Bounds from closed walks for the Hubbard model on a chain with four-rings, 8-rings and six sites per cell at n = 1

Spin-½ electrons move on an infinite one-dimensional lattice with sites A, B, C, D, E and F in each cell. Each cell's bonds, with the far end's cell offset in brackets, are of four types:
  α: A–D, A–E, C–D, C–E
  β: B–F
  γ: D–F, E–B(1)
  δ: D–E(1)
Coordination numbers are 2 for A, B, C and F, and 4 for D and E.

  H = −Σ_bonds t T_ij + Σ_sites U d_i,

with T_ij = Σ_σ (c†_iσ c_jσ + h.c.), n_i = n_i↑ + n_i↓ and d_i = n_i↑ n_i↓. Here t = 1 and U = 8. There is n = 1 electron per site, and e is the ground-state energy per site. What do closed walks prove about e and ⟨d⟩?

Bounds are rounded outwards (lower ones down, upper ones up). Gaps come from the printed bounds, as does the percentage after “at least”, which is rounded down.

The Langer–Mattis bound. The lattice is bipartite, so averaging over particle–hole conjugation makes every ⟨n_iσ⟩ = ½. Then b_iσ = (2n_i,−σ − 1)c_iσ has {b, b†} = 1 and ⟨{c, b†}⟩ = 0, so c and b obey Pauli's principle as two orbitals would. Since d = (c†b + b†c)/4 + n_σ/2, H is quadratic in them apart from U/4 per site, and a level ε of the hopping matrix gives the block [[ε, 1], [1, 0]] for each spin. Filling the negative levels gives
  e ≥ 2 − avg √(ε² + 4),
where avg is the mean over that matrix's spectrum. The Fermi sea in a staggered magnetic field ±Δ has ⟨d_i⟩ = ¼ − m_i², m_i being its staggered shift of ⟨n_i↑⟩. With |U|m² ≥ 2Δm − Δ²/|U|,
  e ≤ 2 + Δ²/8 − avg √(ε² + Δ²).

At wave number k the levels solve ε⁶ − 8ε⁴ + (4 cos k)ε³ + (10 − 2 cos 2k)ε² = 0. Let w count the walks of j steps to each site. Then Σw², averaged over the start, is M_2j = avg ε^2j.
  From A (and likewise C), by j:
    1: 1 on D, E. Σw² = 2.
    2: 2 on A, C; 1 on D(−1), F, B(1), E(1). Σw² = 12.
    3: 6 on D, E; 1 on A(−1), C(−1), F(−1), B, A(1), C(1), F(1), B(2). Σw² = 80.
    4: 12 on A, C; 9 on D(−1), E(1); 7 on F, B(1); 3 on E(−1), D(1); 1 on B(−1), F(2). Σw² = 568.
    5: 40 on D, E; 12 on A(−1), C(−1), A(1), C(1); 10 on F(−1), B, F(1), B(2); 3 on D(−2), E(2); 1 on E(−2), D(2). Σw² = 4196.
    6: 80 on A, C; 74 on D(−1), E(1); 50 on F, B(1); 37 on E(−1), D(1); 11 on B(−1), F(2); 4 on A(−2), C(−2), A(2), C(2); 3 on F(−2), B(3); 1 on D(−3), E(3). Σw² = 31816.
  From B (and likewise F), by j:
    1: 1 on E(−1), F. Σw² = 2.
    2: 2 on B; 1 on D(−2), A(−1), C(−1), D. Σw² = 8.
    3: 5 on E(−1); 3 on F; 2 on D(−1); 1 on A(−2), C(−2), F(−2), A, C, E(1). Σw² = 44.
    4: 8 on D(−2), B; 7 on A(−1), C(−1); 6 on D; 4 on E; 2 on E(−2), F(−1); 1 on B(−2), A(1), C(1), B(2). Σw² = 290.
    5: 30 on E(−1); 20 on D(−1); 14 on F; 10 on A(−2), C(−2), A, C; 9 on F(−2), E(1); 4 on B(−1), B(1); 2 on D(−3), D(1); 1 on E(−3), F(2). Σw² = 2100.
    6: 59 on D(−2); 50 on A(−1), C(−1); 44 on B, E; 43 on D; 26 on E(−2); 24 on F(−1); 11 on A(1), C(1); 10 on B(−2), B(2); 6 on F(1); 3 on A(−3), C(−3); 2 on F(−3), E(2); 1 on D(−4), D(2). Σw² = 15960.
  From D (and likewise E), by j:
    1: 1 on A, C, F, E(1). Σw² = 4.
    2: 4 on D; 2 on E; 1 on B, A(1), C(1), B(2). Σw² = 24.
    3: 7 on E(1); 6 on A, C; 5 on F; 2 on D(−1), B(1), D(1); 1 on E(−1), F(2). Σw² = 160.
    4: 24 on D; 16 on E; 9 on A(1), C(1); 8 on B(2); 6 on B; 4 on F(1); 3 on A(−1), C(−1); 2 on F(−1), E(2); 1 on D(−2), D(2). Σw² = 1138.
    5: 50 on E(1); 40 on A, C; 30 on F; 24 on D(−1), D(1); 20 on B(1); 13 on E(−1); 9 on F(2); 3 on A(2), C(2); 2 on B(−1), B(3); 1 on A(−2), C(−2), F(−2), E(3). Σw² = 8432.
Carried on to j = 6, this gives M_2 = (2 × 2 + 2 × 2 + 2 × 4)/6 = 8/3, M_4 = (2 × 12 + 2 × 8 + 2 × 24)/6 = 44/3, M_6 = (2 × 80 + 2 × 44 + 2 × 160)/6 = 284/3, M_8 = (2 × 568 + 2 × 290 + 2 × 1138)/6 = 1996/3, M_10 = 14728/3 and M_12 = 111944/3.

In x = ε², the square root has negative even derivatives and positive odd ones. So Gauss's quadrature overestimates its mean, and Radau's, with an extra node at x = 0, underestimates it.
  One Gauss node, at M_2: e ≥ 2 − √(8/3 + 4) ≥ −0.5820.
  One Radau node, at M_4/M_2 = 5.5 with weight M_2²/M_4 = 16/33, and Δ = 3.7: 2 + 1.71125 − (17/33) × 3.7 − (16/33)√(5.5 + 13.69) gives e ≤ −0.3187.
More nodes are zeros of the orthogonal polynomials P_(j+1) = εP_j − a_j P_(j−1), with a_j = 8/3, 17/6, 63/34, 152/51, 2057/1596, 183921/64372. Each sum is of weight × square root, and its bound is certified from unrounded values.
  Gauss, to M_6: 17x² − 125x + 84 = 0 at 0.74812 and 6.60482; 0.67242 × 2.17902 + 0.32758 × 3.25650 ≈ 2.53198, so e ≥ −0.5320.
  Radau, to M_8, Δ = 3.7: 3x² − 31x + 64 = 0 at 2.85126 and 7.48207; 0.39583 × 3.70000 + 0.40031 × 4.06709 + 0.20386 × 4.60131 ≈ 4.03069, so e ≤ −0.3194.
  Gauss, to M_10: 532x³ − 6183x² + 16391x − 3388 = 0 at 0.22551, 3.64141 and 7.75526; 0.48659 × 2.05560 + 0.34631 × 2.76431 + 0.16710 × 3.42859 ≈ 2.53046, so e ≥ −0.5305.
  Radau, to M_12, Δ = 3.7: 847x³ − 12264x² + 51103x − 57021 = 0 at 1.78895, 4.72352 and 7.96687; 0.35839 × 3.70000 + 0.27417 × 3.93433 + 0.23160 × 4.29110 + 0.13584 × 4.65369 ≈ 4.03069, so e ≤ −0.3194.
Walks of 16, 24 or 32 steps give −0.5305 ≤ e ≤ −0.3194, in <0.1 s. By Radau's rule the lower formula is at most −0.5304.

Anderson's bound instead spreads one cell of H − μN over equivalent terms of an operator h on the sites A0 B0 C0 D0 F0 E1, numbered from 1, and takes its lowest level over all particle numbers. Sites are named by position, so B1 is site B of cell 1. The best weights, at μ = 4, round to
  h = −4(T_14 + T_34)/2 − T_25 − 2 T_45 − T_46 + 16(d_1 + d_3)/2 + 0.45 d_2 + 15.55 d_5 + 16.16 d_4 − 0.16 d_6 − 8(n_1 + n_3)/2 − 0.22 n_2 − 7.78 n_5 − 8.08 n_4 + 0.08 n_6.
With 0, 1, 2, … electrons the lowest levels are about 0.00, −10.75, −18.68, −23.28, −26.43, −26.938, −26.937, −26.938, −26.42, −23.27, −18.67, −10.75, 0.00. The proved minimum gives e ≥ [−26.9384 + 4 × 6]/6 ≥ −0.4898. A separate certificate, not shown, has less rounded coefficients, and its own minimum over all particle numbers gives −0.4895.
Below, U varies, and the best bounds' gap is relative to |upper bound|.
U | Langer–Mattis | cluster | upper bound | gap
2 | −0.9786 | −1.0978 | −0.8538 | 15%
4 | −0.7774 | −0.8149 | −0.5719 | 36%
8 | −0.5305 | −0.4895 | −0.3194 | 53%
16 | −0.3093 | −0.2544 | −0.1647 | 54%
32 | −0.1633 | −0.1278 | −0.0830 | 54%
The cluster is better at U = 8, 16 and 32. At large U the two formulas tend to −(16/3)/|U| and −(8/3)/|U|.

At U = 8, a matrix-product state of bond dimension 100 improves the upper bound to −0.3872, so at least 32% of the gap between the two 32-step bounds lies on the upper side. Thus −0.4895 ≤ e ≤ −0.3872. The lower bound comes from the separate certificate for the cluster. Since e is concave in U with slope ⟨d⟩, the chord to U = 16 gives ⟨d⟩ ≥ (−0.2544 + 0.3872)/8 ≥ 0.016, and that to U = 4 gives ⟨d⟩ ≤ (−0.3872 + 0.7774)/4 ≤ 0.098. Uncertified, the lower formula's slope is 0.045, and the best trial state has 0.041.